Temple's bound for HeH₁₂¹³⁺ as a centred icosahedron

Nucleus 1 (charge 2) is at the origin; nuclei 2–13 (charge 1) are 2.5 from the origin along the cyclic shifts of (0,±2,±(√5+1)). They are held fixed. An electron in ℝ³, at distances r₁, …, r₁₃ from them, has H = −½Δ − 2/r₁ − 1/r₂ − … − 1/r₁₃ in atomic units. We enclose its ground energy E from a trial function's mean ⟨H⟩ and variance σ².

Bounds are rounded outwards (lower ones down, upper ones up), and gaps come from the printed numbers. Each basis's ⟨H⟩ and Eckart's numerator are rounded up, and ρ and Eckart's denominator down.

The point group Ih makes the sites within {2–13} equivalent. The distances, which the sums use unrounded, are
site | to 1 | to 2–13 | others' charge/distance, summed | ⟨H⟩ in its 1s orbital
1 | – | 2.5 (×12) | 4.80 | −6.80
2 | 2.5 | 2.63 (×5), 4.25 (×5), 5 | 4.08 | −4.52

The ground state has no node, so the group leaves it unchanged, and all trial functions below are invariant too. If ρ is at most the next level of that symmetry, then ⟨(H−E)(H−ρ)⟩ ≥ 0, so E ≥ ⟨H⟩ − σ²/(ρ − ⟨H⟩) once ⟨H⟩ < ρ. Birman–Schwinger with N Sturmian shells on each of the 13 sites and a bounded tail certifies these floors under the first three such levels:
N | lowest | second | third | time
2 | −18.1 | −14.3 | −12.6 | 20 ms
4 | −9.69 | −6.61 | −6.18 | 20 ms
6 | −7.38 | −5.44 | −4.49 | 20 ms
8 | −6.98 | −5.15 | −3.88 | 20 ms
12 | −6.85 | −5.08 | −3.68 | 60 ms
20 | −6.810 | −5.050 | −3.641 | 0.9 s
So take ρ = −5.05.

As a first trial function u, add up
3e^(−0.4r₁²) + 10e^(−2r₁²) + 8e^(−12r₁²).
With T = −½Δ and V = T − H, normalized u has ⟨T⟩ = 1.92, ⟨V⟩ = 8.69, ‖Tu‖² = 14.22, 2⟨Tu,Vu⟩ = 54.36 and ⟨V²⟩ = 89.73. So ⟨H⟩ is in [−6.78, −6.77] and σ² = ‖Hu‖² − ⟨H⟩² ≈ 14.22 − 54.36 + 89.73 − 45.91, from unrounded integrals, is at most 3.68, which gives E ≥ −6.78 − 3.68/1.72 ≥ −8.92.

Now give each site Gaussians with exponents 0.1×2.5ʲ, j = 0–31 for s, 1–10 for p, 1–6 for d and 2–4 for f, and keep their combinations of that symmetry; the interval integrals take 31 s. Temple uses the Ritz vector, and Lehmann's bound is Temple's maximized over the basis, which grows in j or in angular momentum, whichever gives the smaller σ². The split is the percentage of σ² within 0.06 of a site, from 0.06 to 0.6, and beyond 0.6 (uncertified).
basis | size | ⟨H⟩ | σ² ≤ | split | Temple | Lehmann | its gap/(−E)
s, j≤3 | 8 | −6.629 | 4.13 | 40/53/7 | −9.25 | −7.18 | 8.1%
s, j≤6 | 14 | −6.794 | 2.89 | 88/12/<1 | −8.46 | −7.00 | 3.0%
s, j≤10 | 22 | −6.7995 | 0.572 | 99/1/<1 | −7.127 | −6.871 | 1.1%
s, j≤15 | 32 | −6.7995 | 0.0615 | 98/1/1 | −6.835 | −6.824 | 0.36%
s, j≤20 | 42 | −6.79959 | 0.00742 | 82/9/9 | −6.8039 | −6.8037 | 0.060%
s, j≤25 | 52 | −6.799593 | 0.00205 | 35/32/33 | −6.80077 | −6.80039 | 0.012%
sp, j≤25 | 62 | −6.799694 | 0.000934 | 70/9/21 | −6.80023 | −6.80017 | 0.0070%
sp, j≤31 | 74 | −6.799694 | 0.000358 | 22/24/54 | −6.79990 | −6.79985 | 0.0023%
spd, j≤31 | 80 | −6.7997064 | 0.000190 | 34/22/44 | −6.799815 | −6.799780 | 0.0011%
spdf, j≤31 | 83 | −6.7997086 | 0.000127 | 42/20/38 | −6.799782 | −6.799763 | 0.00080%
In the last row Temple's bound is 0.000127/1.75 ≈ 7.3×10⁻⁵ under ⟨H⟩, and beats the Sturmian floor −6.810.

Raising the top exponent from 954 to 93132 divides σ² by 9.3 and lifts Temple's bound by 0.29, while the unrounded ⟨H⟩ moves by 2×10⁻⁵. A missing cusp costs variance in proportion to (charge × ψ)² at the site. The best ψ has |ψ| = 1.6 at {1} and |ψ| = 0.018 at {2–13}, which, counting every site, predicts shares of 100% and <1%; within 0.06 of the sites, the row s, j≤10 has 100% and <1%. In the row s, j≤6, Lehmann's vector cuts Temple's error, measured from −6.7997086, 8.3-fold although only 31% of it is the wanted state; 69% is the last row's second Ritz state, at −5.04.

Leaving out some of the 83 functions moves the two unrounded bounds as follows:
left out | ⟨H⟩ rises by | Lehmann falls by
j>10 | 2.3×10⁻⁵ | 0.045
exponents up to 0.25 | 3.1×10⁻⁶ | 7.5×10⁻⁶
p | 7.2×10⁻⁵ | 0.00018
d | 1.2×10⁻⁵ | 7.2×10⁻⁵
f | 2.3×10⁻⁶ | 1.7×10⁻⁵
those on {1} | 0.45 | 0.099
those on {2–13} | 0.00076 | 0.00040

The second level's floor from N = 2, −14.3, is under E itself and can't serve as ρ. With ρ = −6.61 from N = 4, Temple's last gap would be 0.00067 in place of 7.3×10⁻⁵. Lehmann's method with two levels under ρ = −3.65 gives E ≥ −6.799739. Its floor for the second level of this symmetry, with the second Ritz value, puts that level in [−5.044326, −5.044293], which is [1.755382, 1.755446] above E. By Eckart's inequality, at most (⟨H⟩ − E)/(ρ − E) ≤ 3.1×10⁻⁵/1.74 ≤ 1.8×10⁻⁵ of the last Ritz vector's squared norm lies outside the true state. Altogether −6.799739 ≤ E ≤ −6.7997086.